Weighted cluster bounds for the Hubbard model on a chain with triangles, pentagons and four sites per cell at n = 7/4

Spin-½ electrons move on an infinite one-dimensional lattice with sites A, B, C and D in each cell. Each cell's bonds, with the far end's cell offset in brackets, are of four types:
  α: A–B, A–D
  β: B–D
  γ: C–D, B–C(1)
  δ: D–B(1)
Coordination numbers are 2 for A and C, and 4 for B and D.

  H = −Σ_bonds t T_ij + Σ_sites U d_i,

with T_ij = Σ_σ (c†_iσ c_jσ + h.c.), n_i = n_i↑ + n_i↓ and d_i = n_i↑ n_i↓. Here t = 1 and U = 3. There are n = 7/4 electrons per site, or 7 per cell, and e is the ground-state energy per site. How well do clusters of 2 to 8 sites, and stars, bound e from below?

Bounds are rounded outwards (lower ones down, upper ones up), and levels are rounded down unless marked “about”; a tiny safety margin can shift even round values. Unless stated otherwise, gaps and percentages come from the printed numbers.

Single bonds. Sharing each site's terms equally among its bonds writes H − μ Σ n_i, with μ = 5.8, as a sum of two-site operators h.
  α, 2 per cell (1 = A, 2 = B): h = −T_12 + 1.5 d_1 + 0.75 d_2 − 2.9 n_1 − 1.45 n_2. With N = 0 to 4 electrons the lowest levels are 0, −2.175 − 0.025√2441 ≥ −3.4102, −6.0254, −5.4 − 0.05√449 ≥ −6.4595 and −6.45.
  β, 1 per cell (1 = B, 2 = D): h = −T_12 + 0.75(d_1 + d_2) − 1.45(n_1 + n_2). The levels are 0, −2.45, −2.525 − 0.125√265 ≥ −4.5599, −4.6 and −4.3.
  γ, 2 per cell (1 = C, 2 = D): the same h as α.
  δ, 1 per cell (1 = D, 2 = B): the same h as β.
A cell has ⟨Σ n_i⟩ = 7, so e ≥ [2 × (−6.4595) − 4.6 + 2 × (−6.4595) − 4.6 + 5.8 × 7]/4 = 1.3905.

Stars. Give each site its own terms, with μ = 4.5, and half of each of its bonds. Its neighbours then enter through a single orbital 2, with hopping ½√(Σt²).
  A: Σt² = 2 × 1², so h = −√0.5 T_12 + 3 d_1 − 4.5 n_1, with lowest levels 0, −2.25 − 0.25√89 ≥ −4.6085, −6.5322, −5.25 − 0.25√17 ≥ −6.2808 and −6 for N = 0 to 4.
  B and D: Σt² = 4 × 1², so h = −T_12 + 3 d_1 − 4.5 n_1, with lowest levels 0, −2.25 − 0.25√97 ≥ −4.7123, −3.25 − 0.25√217 ≥ −6.9328, −6.5 and −6 for N = 0 to 4.
  C: Σt² = 2 × 1², so h = −√0.5 T_12 + 3 d_1 − 4.5 n_1, with lowest levels 0, −2.25 − 0.25√89 ≥ −4.6085, −6.5322, −5.25 − 0.25√17 ≥ −6.2808 and −6 for N = 0 to 4.
So e ≥ [−6.5322 + 2 × (−6.9328) − 6.5322 + 4.5 × 7]/4 = 1.1425.

Upper bounds come from trial states. Uncorrelated sites, filled at random so as to minimize just the on-site terms, have energy 2.25. A Hartree–Fock state (local spins up to 0.16, a net spin of 0.04 per site) gives e ≤ 1.7187. Matrix-product states of bond dimension 16, 40 and 100 give e ≤ 1.7093, 1.7042 and 1.7025. A gap is the distance from a lower bound to 1.7025, relative to the energy 2.25 − 1.7025 = 0.5475 gained over the uncorrelated sites.

Anderson's clusters. Averaging a ground state over the lattice's symmetries keeps its energy and gives equivalent terms equal means. The equivalent sites are B ~ D. So if a cluster operator h has the same total coefficient, for each type of term, as one cell of H − μ Σ n_i, then 4e − 7μ = ⟨h⟩, which is at least the lowest level λ of h over all sectors of particle number and Sᶻ. Each bound has its own best μ, and a cluster's means refer to a mixture of the lowest states of h with the right density. Several clusters (I, II, …) may share h, and then their λ add. In equal sharing, each of them counts once for every symmetric copy that it has per cell. The table gives the lower bound on e when each total is shared equally, and when the shares are optimized. Sites are named by position, so B1 is site B of cell 1.
row | sites | shape | bonds | largest sector | equal weights | optimized | gap | seconds
(a) | A0 B0 D0; C0 D0 B1 | triangle; path | 2α 1β; 1γ 1δ | 9 | 1.5212 | 1.5669 | 25% | 0.2
(b) | A0 B0 C0 D0; A0 B0 D0 B1 | triangle, one dangling site; triangle, one dangling site | 2α 1β 1γ; 2α 1β 1δ | 36 | 1.4515 | 1.5813 | 22% | 0.3
(c) | A0 B0 D0 B1 C1 | triangle, two dangling sites | 2α 1β 1γ 1δ | 100 | 1.5387 | 1.5983 | 19% | 0.1
(d) | A0 B0 C0 D0 B1 | triangle, two dangling sites | 2α 1β 1γ 1δ | 100 | 1.4770 | 1.6023 | 18% | 0.2
(e) | A0 B0 D0 B1 C1 D1 | triangle, 5-ring | 2α 2β 2γ 1δ | 400 | 1.6237 | 1.6521 | 9.2% | 0.4
(f) | B0 A1 B1 C1 D1 B2 | triangle, three dangling sites | 2α 1β 2γ 1δ | 400 | 1.5131 | 1.6100 | 17% | 0.5
(g) | A0 B0 D0 A1 B1 C1 D1 | two triangles, 5-ring | 4α 2β 2γ 1δ | 1225 | 1.6451 | 1.6521 | 9.2% | 0.8
(h) | D0 A1 B1 C1 D1 B2 C2 | triangle, four dangling sites | 2α 1β 2γ 2δ | 1225 | 1.4630 | 1.6084 | 17% | 0.9
(i) | A0 B0 C0 D0 A1 B1 D1 C2 | two triangles, two dangling sites | 4α 2β 2γ 1δ | 4900 | 1.4393 | 1.6104 | 17% | 10
With equal weights (b), (d), (f), (h) and (i) each lose to some smaller cluster. Optimized, (e) with 6 sites beats every equal-weight row.

Number the sites as listed, from 1. Row (a) has bonds α 12 13, β 23 in I and γ 12, δ 23 in II. Its optimized weights, at μ = 5.71, round to
  h on I = −2(T_12 + T_13)/2 − T_23 + 3 d_1 + 1.91(d_2 + d_3)/2 − 5.71 n_1 − 3.9(n_2 + n_3)/2.
  h on II = −2 T_12 − T_23 + 1.68 d_2 + 2.41 d_3 + 3 d_1 − 4.13 n_2 − 3.39 n_3 − 5.71 n_1.
With 0, 1, 2, … electrons the lowest levels are about 0.00, −6.31, −10.96, −12.69, −13.92, −14.315, −14.310 on I; 0.00, −7.16, −13.23, −16.68, −18.86, −19.388, −19.370 on II. The proved minima give e ≥ [−14.3151 − 19.3882 + 5.71 × 7]/4 ≥ 1.5666. A separate certificate, not shown, has less rounded coefficients, and its own minima over all particle numbers give 1.5669.

Row (c) has bonds α 12 13, β 23, γ 25, δ 34. Its optimized weights, at μ = 5.28, round to
  h = −T_12 − T_13 − T_23 − 2 T_25 − T_34 + 3 d_1 + 2.06 d_2 + 2.85 d_3 + 1.09 d_4 + 3 d_5 − 5.28 n_1 − 4.29 n_2 − 4.42 n_3 − 1.85 n_4 − 5.28 n_5.
The levels are about 0.00, −7.46, −14.41, −19.59, −24.07, −26.86, −29.07, −29.97, −30.565, −30.567, −30.24. The proved minimum gives e ≥ [−30.5674 + 5.28 × 7]/4 ≥ 1.5981. A separate certificate with less rounded coefficients gives 1.5983.

Row (d) has bonds α 12 14, β 24, γ 34, δ 45. Its optimized weights, at μ = 5.2, round to
  h = −0.99 T_12 − 1.01 T_14 − T_24 − 2 T_34 − T_45 + 3 d_1 + 1.21 d_2 + 3.55 d_4 + 1.24 d_5 + 3 d_3 − 5.2 n_1 − 1.93 n_2 − 6.54 n_4 − 1.93 n_5 − 5.2 n_3.
The levels are about 0.00, −8.49, −15.76, −20.79, −24.42, −26.66, −28.41, −29.47, −29.992, −29.990, −29.60. The proved minimum gives e ≥ [−29.9917 + 5.2 × 7]/4 ≥ 1.6020. A separate certificate with less rounded coefficients gives 1.6023.

Row (e) has bonds α 12 13, β 23 46, γ 25 56, δ 34. In its certificate, at μ = 5.39, h is the sum over rows of the coefficient times the average of the operators.
operators | equal share | mean at equal shares (uncertified) | optimized coefficient, rounded
T_ij on α bonds, total −2:
  T_12 | 1/2 | 0.33 | −1
  T_13 | 1/2 | 0.48 | −1
T_ij on β bonds, total −1:
  T_23 | 1/2 | −0.37 | −0.71
  T_46 | 1/2 | 0.59 | −0.29
T_ij on γ bonds, total −2:
  T_25 | 1/2 | 0.38 | −1
  T_56 | 1/2 | 0.42 | −1
d_i on B and D, total 6:
  d_2 | 1/4 | 0.78 | 1.61
  d_3 | 1/4 | 0.58 | 1.28
  d_4 | 1/4 | 0.60 | 1.51
  d_6 | 1/4 | 0.73 | 1.6
n_i on B and D, total −10.78:
  n_2 | 1/4 | 1.78 | −2.9
  n_3 | 1/4 | 1.57 | −2.79
  n_4 | 1/4 | 1.59 | −2.61
  n_6 | 1/4 | 1.73 | −2.48
The terms that leave no choice add −T_34 + 3 d_1 + 3 d_5 − 5.39 n_1 − 5.39 n_5.
The levels are about 0.00, −6.41, −12.44, −17.27, −21.21, −24.34, −26.98, −28.83, −30.18, −30.72, −31.122, −31.123, −31.120. The proved minimum gives e ≥ [−31.1232 + 5.39 × 7]/4 = 1.6517. A separate certificate with less rounded coefficients gives 1.6521. Equal weights let ⟨T_46⟩ exceed ⟨T_23⟩ by 0.96, and the optimum brings both to about 0.32.

Reweighting (e) gains 0.0284, or 36% of its gap at equal weights. By the unrounded bounds of separate runs, reweighting only T_ij gives 67% of that gain, only d_i gives 19% and only n_i gives 19%. Reweighting all but T_ij gives 28%, all but d_i gives over 99% and all but n_i gives over 99%.

The gap 0.0504 of (e) splits among the terms of H by the difference of their uncertified means:
term | coefficient per site | mean in the bound | in the best trial state | part of the gap
T_ij on α bonds | −0.5 | 0.1634 | 0.1811 | −0.009
T_ij on β bonds | −0.25 | 0.3195 | 0.3121 | 0.002
T_ij on γ bonds | −0.5 | 0.5297 | 0.4718 | 0.029
T_ij on δ bonds | −0.25 | 0.6858 | 0.6331 | 0.013
d_i on A | 0.75 | 0.9317 | 0.9148 | −0.013
d_i on B and D | 1.5 | 0.6449 | 0.6573 | 0.019
d_i on C | 0.75 | 0.7785 | 0.7909 | 0.009

Result: 1.6521 ≤ e ≤ 1.7025, a gap of 9.2%. The lower bound comes from the separate certificate for row (e). The best mean-field energy found, 1.7187, is too high by 0.0162 to 0.0666.